A particle in a wavy disc with the harmonics 2 and 6

A hard wall follows (ρ cos t, ρ sin t), with ρ = 1 + 0.1 cos 2t − 0.02 cos 6t. Bound the lowest eigenvalue λ of the continuum −∇² inside.

Bounds, including those on the sums u and v, are rounded outwards (lower ones down, upper ones up). Percentages come from the printed bounds.

The area is 1.0052π, so Faber–Krahn gives λ ≥ 5.753. In polar coordinates, these two sums solve −∇²ψ = k²ψ exactly, for k = 2.41 and 2.44:

u = J₀(2.41r) + 0.3 J₂(2.41r) cos 2θ − 0.01 J₄(2.41r) cos 4θ − 7.9 J₆(2.41r) cos 6θ + 90 J₈(2.41r) cos 8θ
v = J₀(2.44r) + 0.28 J₂(2.44r) cos 2θ + 0.04 J₄(2.44r) cos 4θ − 7.4 J₆(2.44r) cos 6θ + 82 J₈(2.44r) cos 8θ

Along the part of the wall that symmetry doesn't repeat, with each term rounded to four decimals and left out if that gives zero:

t | r | u on the wall | v on the wall
0° | 1.080 | −0.0981 + 0.1378 − 0.0008 − 0.0417 + 0.0152 = 0.0124 | −0.1132 + 0.1296 + 0.0035 − 0.0418 + 0.0152 = −0.0067
7.5° | 1.082 | −0.1009 + 0.1333 − 0.0007 − 0.0298 + 0.0077 = 0.0096 | −0.1160 + 0.1254 + 0.0031 − 0.0299 + 0.0077 = −0.0097
15° | 1.087 | −0.1056 + 0.1198 − 0.0004 − 0.0080 = 0.0058 | −0.1206 + 0.1127 + 0.0018 − 0.0080 = −0.0141
22.5° | 1.085 | −0.1036 + 0.0977 + 0.0302 − 0.0157 = 0.0086 | −0.1186 + 0.0919 + 0.0303 − 0.0157 = −0.0121
30° | 1.070 | −0.0867 + 0.0685 + 0.0004 + 0.0396 − 0.0071 = 0.0147 | −0.1019 + 0.0644 − 0.0017 + 0.0397 − 0.0071 = −0.0066
37.5° | 1.040 | −0.0516 + 0.0347 + 0.0006 + 0.0239 + 0.0057 = 0.0133 | −0.0669 + 0.0327 − 0.0027 + 0.0240 + 0.0057 = −0.0072
45° | 1.000 | −0.0027 + 0.0007 + 0.0084 = 0.0064 | −0.0181 − 0.0027 + 0.0084 = −0.0124
52.5° | 0.960 | 0.0482 − 0.0323 + 0.0005 − 0.0153 + 0.0031 = 0.0042 | 0.0328 − 0.0305 − 0.0021 − 0.0154 + 0.0031 = −0.0121
60° | 0.930 | 0.0875 − 0.0605 + 0.0003 − 0.0181 − 0.0024 = 0.0068 | 0.0723 − 0.0572 − 0.0011 − 0.0182 − 0.0024 = −0.0066
67.5° | 0.915 | 0.1073 − 0.0840 − 0.0117 − 0.0043 = 0.0073 | 0.0921 − 0.0795 − 0.0118 − 0.0043 = −0.0035
75° | 0.913 | 0.1096 − 0.1027 − 0.0002 − 0.0021 = 0.0046 | 0.0945 − 0.0971 + 0.0010 − 0.0021 = −0.0037
82.5° | 0.918 | 0.1041 − 0.1151 − 0.0004 + 0.0119 + 0.0022 = 0.0027 | 0.0889 − 0.1089 + 0.0018 + 0.0119 + 0.0022 = −0.0041
90° | 0.920 | 0.1008 − 0.1195 − 0.0005 + 0.0171 + 0.0044 = 0.0023 | 0.0856 − 0.1130 + 0.0020 + 0.0171 + 0.0044 = −0.0039

A fine grid with a bound on the second derivative proves u ≥ 0.0022 and v ≤ −0.0032 on the whole wall. As v(0) = 1, a nodal domain of v lies inside, so λ ≤ 2.44² = 5.9536. If u were negative somewhere inside, that nodal domain would have the level 2.41², and so by Faber–Krahn an area of at least 0.9957π. For r ≤ 0.15, |Jₘ(x)| ≤ (x/2)ᵐ/m! gives u ≥ J₀(0.3615) − 0.005 > 0. The remaining area 0.9827π is too small. So u is positive, and by Barta λ ≥ 2.41² = 5.8081. Linear programs for the coefficients, which must leave a margin for the gaps in the grid, give:

highest order | lower | upper | gap/upper | time
0 | 4.89 | 6.94 | 30% | 0.1 s
2 | 5.63 | 6.12 | 8.0% | 0.2 s
4 | 5.64 | 6.09 | 7.4% | 0.2 s
8 | 5.847 | 5.909 | 1.0% | 0.5 s
14 | 5.872 | 5.884 | 0.20% | 0.7 s
22 | 5.8770 | 5.8784 | 0.024% | 1.1 s

The best lower bound, 5.8770, beats Faber–Krahn by 2.2%.